Matching powers in a factorization for a sextic potential in two dimensions

(a) A particle in two dimensions has H = −∇² + V with V = 9r⁶/4 + 3r⁵/2 + 37r⁴/4 + 3r³ − 6r² − 3r (ħ²/2m = 1). E₀ is its lowest energy with angular momentum ℓ = 3. Choose the factorization so as to cancel as much of V as possible. Does it give E₀ exactly?
(b) As in (a), with V = 9r⁶ + 3r⁵ + 73r⁴/4 + 3r³ − 21r² − 3r.

Bounds are rounded outwards (lower ones down, upper ones up). Gaps and percentages come from the rounded numbers as printed.

(a) Writing ψ = r³e^(3iθ)f(r) makes f a radial function in 8 dimensions, with ∇²f = f″ + 7f′/r and weight r⁷.

For real W(r), integrating ‖f′ + Wf‖² by parts gives H = A†A + U, with A = d/dr + W and U = V + div W − W², where div W = W′ + 7W/r (it is enough to treat f that vanish near r = 0). As A†A ≥ 0, E₀ ≥ inf U, and a number lies under U if the difference can be written with no negative term. Take W = ar³ + br² + kr, and cancel the coefficients in U of
  r⁶: 9/4 − a² = 0, take a = 3/2
  r⁵: 3/2 − 2ab = 3/2 − 3b = 0, so b = 1/2
  r⁴: −2ak − b² + 37/4 = 9 − 3k = 0, so k = 3

With W = 3r³/2 + r²/2 + 3r,
  div W = 15r² + 9r/2 + 24 and W² = 9r⁶/4 + 3r⁵/2 + 37r⁴/4 + 3r³ + 9r²
  U = 3r/2 + 24
  U − 24 = 3r/2 ≥ 0
so E₀ ≥ 24, though not with equality, as U isn't constant.

Upper bound. The mean energy of any trial state is at least E₀. The state f = e^(−a²r²/2) has ⟨rⁿ⁺²⟩/⟨rⁿ⟩ = (n + 8)/(2a²) and ⟨r⟩ = 35√π/(32a), and kinetic energy 4a². So ⟨H⟩ = 4a² + 270/a⁶ + 10395√π/(256a⁵) + 185/a⁴ + 945√π/(64a³) − 24/a² − 105√π/(32a), which has a minimum near a = 2.26, and a = 9/4 gives E₀ ≤ 81/4 + 40960/19683 + 1540√π/2187 + 47360/6561 + 35√π/27 − 128/27 − 35√π/24 < 25.77.

So 24.00 ≤ E₀ ≤ 25.77, a gap of 6.5% of the height above the bottom of the well (27.3). Numerically (uncertified) E₀ ≈ 25.315. On the same scale the lower bound misses it by 4.8%, and the upper by 1.7%.

(b) Take W = ar³ + br² + kr, and cancel the coefficients in U of
  r⁶: 9 − a² = 0, take a = 3
  r⁵: 3 − 2ab = 3 − 6b = 0, so b = 1/2
  r⁴: −2ak − b² + 73/4 = 18 − 6k = 0, so k = 3

With W = 3r³ + r²/2 + 3r,
  div W = 30r² + 9r/2 + 24 and W² = 9r⁶ + 3r⁵ + 73r⁴/4 + 3r³ + 9r²
  U = 3r/2 + 24
  U − 24 = 3r/2 ≥ 0
so E₀ ≥ 24, though not with equality, as U isn't constant.

It pays to cancel less. For W = 25r²/4 + 1/(4r),
  div W = 225r/4 + 3/(2r²) and W² = 625r⁴/16 + 25r/8 + 1/(16r²)
  U = 9r⁶ + 3r⁵ − 333r⁴/16 + 3r³ − 21r² + 401r/8 + 23/(16r²)
  r²(U − 99/4) = 9r⁸ + 3r⁷ − 333r⁶/16 + 3r⁵ − 21r⁴ + 401r³/8 − 99r²/4 + 23/16 = (r − 1)²[(r − 1/2)²(9r⁴ + 30r³ + 639r²/16 + 621r/16 + 25/64) + 8(r − 103/256)² + 367/8192] ≥ 0
so E₀ ≥ 99/4 = 24.75.

Upper bound. The state f = e^(−a²r²/2) has ⟨rⁿ⁺²⟩/⟨rⁿ⟩ = (n + 8)/(2a²) and ⟨r⟩ = 35√π/(32a), and kinetic energy 4a². So ⟨H⟩ = 4a² + 1080/a⁶ + 10395√π/(128a⁵) + 365/a⁴ + 945√π/(64a³) − 84/a² − 105√π/(32a), which has a minimum near a = 2.48, and a = 5/2 gives E₀ ≤ 25 + 13824/3125 + 2079√π/2500 + 1168/125 + 189√π/200 − 336/25 − 21√π/16 < 26.16.

So 24.75 ≤ E₀ ≤ 26.16, a gap of 4.6% of the height above the bottom of the well (30.9). Numerically (uncertified) E₀ ≈ 25.210. On the same scale the lower bounds 24.00 and 24.75 miss it by 3.9% and 1.5%, and the upper by 3.1%.